Energy bounds for the spin-½ XXZ chain with bonds from the substitution A → AB, B → BAA

An infinite chain has spins Sₙ of length ½ (ħ = 1). A bond of type A adds SˣₙSˣₙ₊₁ + SʸₙSʸₙ₊₁ + 2 SᶻₙSᶻₙ₊₁ to H, and one of type B adds 0.5 (SˣₙSˣₙ₊₁ + SʸₙSʸₙ₊₁) + SᶻₙSᶻₙ₊₁. The letters are those of the infinite word that A → AB, B → BAA generates. Bound the ground-state energy per site, e.

Bounds are rounded outwards (lower ones down, upper ones up). Gaps come from the printed bounds.

The word begins ABBAABAAABABBAAABABABBAA. The letter counts transform by [[1, 2], [1, 1]], with leading eigenvalue 1 + √2, so A and B have frequencies 2 − √2 and −1 + √2. Counting longer words in the substituted ones gives theirs likewise. Share each term equally among the windows of three spins that hold it. H is the sum of the windows' operators, so e is at least the mean of their lowest levels.

bonds | frequency | operator | lowest level
AA | (2 − √2)/2 | 0.5 (Sˣ₁Sˣ₂ + Sʸ₁Sʸ₂) + Sᶻ₁Sᶻ₂ + 0.5 (Sˣ₂Sˣ₃ + Sʸ₂Sʸ₃) + Sᶻ₂Sᶻ₃ | −(1 + √3)/4 ≈ −0.6830
AB | (2 − √2)/2 | 0.5 (Sˣ₁Sˣ₂ + Sʸ₁Sʸ₂) + Sᶻ₁Sᶻ₂ + 0.25 (Sˣ₂Sˣ₃ + Sʸ₂Sʸ₃) + 0.5 Sᶻ₂Sᶻ₃ | −(3 + √33)/16 ≈ −0.5465
BA | (2 − √2)/2 | 0.25 (Sˣ₁Sˣ₂ + Sʸ₁Sʸ₂) + 0.5 Sᶻ₁Sᶻ₂ + 0.5 (Sˣ₂Sˣ₃ + Sʸ₂Sʸ₃) + Sᶻ₂Sᶻ₃ | −(3 + √33)/16 ≈ −0.5465
BB | (−4 + 3√2)/2 | 0.25 (Sˣ₁Sˣ₂ + Sʸ₁Sʸ₂) + 0.5 Sᶻ₁Sᶻ₂ + 0.25 (Sˣ₂Sˣ₃ + Sʸ₂Sʸ₃) + 0.5 Sᶻ₂Sᶻ₃ | −(1 + √3)/8 ≈ −0.3415

So e ≥ −0.5617.

On four spins equal shares give −0.5870. Shares may depend on the word, if they still add up along the chain. These optimized and rounded ones do better:

bonds | frequency | operator | lowest level
AAA | (−4 + 3√2)/2 | 0.3 (Sˣ₁Sˣ₂ + Sʸ₁Sʸ₂) + 0.5 Sᶻ₁Sᶻ₂ + 0.4 (Sˣ₂Sˣ₃ + Sʸ₂Sʸ₃) + Sᶻ₂Sᶻ₃ + 0.3 (Sˣ₃Sˣ₄ + Sʸ₃Sʸ₄) + 0.5 Sᶻ₃Sᶻ₄ | −(5 + √77)/20 ≈ −0.6887
AAB | 3 − 2√2 | 0.3 (Sˣ₁Sˣ₂ + Sʸ₁Sʸ₂) + 0.5 Sᶻ₁Sᶻ₂ + 0.3 (Sˣ₂Sˣ₃ + Sʸ₂Sʸ₃) + 0.7 Sᶻ₂Sᶻ₃ + 0.1 (Sˣ₃Sˣ₄ + Sʸ₃Sʸ₄) + 0.1 Sᶻ₃Sᶻ₄ | −0.4594
ABA | 3 − 2√2 | 0.4 (Sˣ₁Sˣ₂ + Sʸ₁Sʸ₂) + 0.8 Sᶻ₁Sᶻ₂ + 0.3 (Sˣ₂Sˣ₃ + Sʸ₂Sʸ₃) + 0.8 Sᶻ₂Sᶻ₃ + 0.4 (Sˣ₃Sˣ₄ + Sʸ₃Sʸ₄) + 0.8 Sᶻ₃Sᶻ₄ | −0.8626
ABB | (−4 + 3√2)/2 | 0.4 (Sˣ₁Sˣ₂ + Sʸ₁Sʸ₂) + 0.8 Sᶻ₁Sᶻ₂ + 0.4 (Sˣ₂Sˣ₃ + Sʸ₂Sʸ₃) + 0.8 Sᶻ₂Sᶻ₃ + 0.1 Sᶻ₃Sᶻ₄ | −0.5665
BAA | 3 − 2√2 | 0.1 (Sˣ₁Sˣ₂ + Sʸ₁Sʸ₂) + 0.1 Sᶻ₁Sᶻ₂ + 0.3 (Sˣ₂Sˣ₃ + Sʸ₂Sʸ₃) + 0.7 Sᶻ₂Sᶻ₃ + 0.3 (Sˣ₃Sˣ₄ + Sʸ₃Sʸ₄) + 0.5 Sᶻ₃Sᶻ₄ | −0.4594
BAB | (−4 + 3√2)/2 | 0.1 (Sˣ₁Sˣ₂ + Sʸ₁Sʸ₂) + 0.1 Sᶻ₁Sᶻ₂ + 0.2 (Sˣ₂Sˣ₃ + Sʸ₂Sʸ₃) + 0.4 Sᶻ₂Sᶻ₃ + 0.1 (Sˣ₃Sˣ₄ + Sʸ₃Sʸ₄) + 0.1 Sᶻ₃Sᶻ₄ | −0.2379
BBA | (−4 + 3√2)/2 | 0.1 Sᶻ₁Sᶻ₂ + 0.4 (Sˣ₂Sˣ₃ + Sʸ₂Sʸ₃) + 0.8 Sᶻ₂Sᶻ₃ + 0.4 (Sˣ₃Sˣ₄ + Sʸ₃Sʸ₄) + 0.8 Sᶻ₃Sᶻ₄ | −0.5665

So e ≥ −0.5556.

From above, cut the chain into blocks in symmetrized ground states, so that cut bonds average to zero. For example, open blocks have ground energies −1.000 for A, −0.500 for B, −2.186 for AAA, −1.750 for AAB, −2.045 for ABA, −1.561 for ABB and −1.366 for BAB. Optimized cuts give e ≤ −0.439 for blocks of up to 2 spins, −0.480 for 4, −0.491 for 6, −0.496 for 8, −0.498 for 10, −0.500 for 12 and −0.501 for 14. With up to six, the main blocks are AAABA (30% of the spins), BAAA (15%) and BAAAB (12%). After 8 substitutions A and B become blocks of 985 and 1393 spins that tile the chain with the frequencies of A and B. On them, matrix-product states of bond dimension 16 have energies of at most −499.92 and −707.38, so the mean energy over the mean length gives e ≤ −0.507.

In the optimized lower bounds below, each window may pass to the next any operator on their common spins, which can beat the shares printed above. A gap is the distance to −0.507, as a fraction of |e| ≈ 0.507.

spins | words | equal shares | gap | optimized | gap | time
3 | 4 | −0.5617 | 11% | −0.5617 | 11% | 0.2 s
4 | 7 | −0.5870 | 16% | −0.553 | 9.1% | 0.5 s
5 | 11 | −0.543 | 7.1% | −0.524 | 3.4% | 1 s
6 | 15 | −0.551 | 8.7% | −0.522 | 3.0% | 4 s

Hence −0.522 ≤ e ≤ −0.507. The lower bound comes from the optimized windows of six spins in this table, by a separate certificate that is not printed.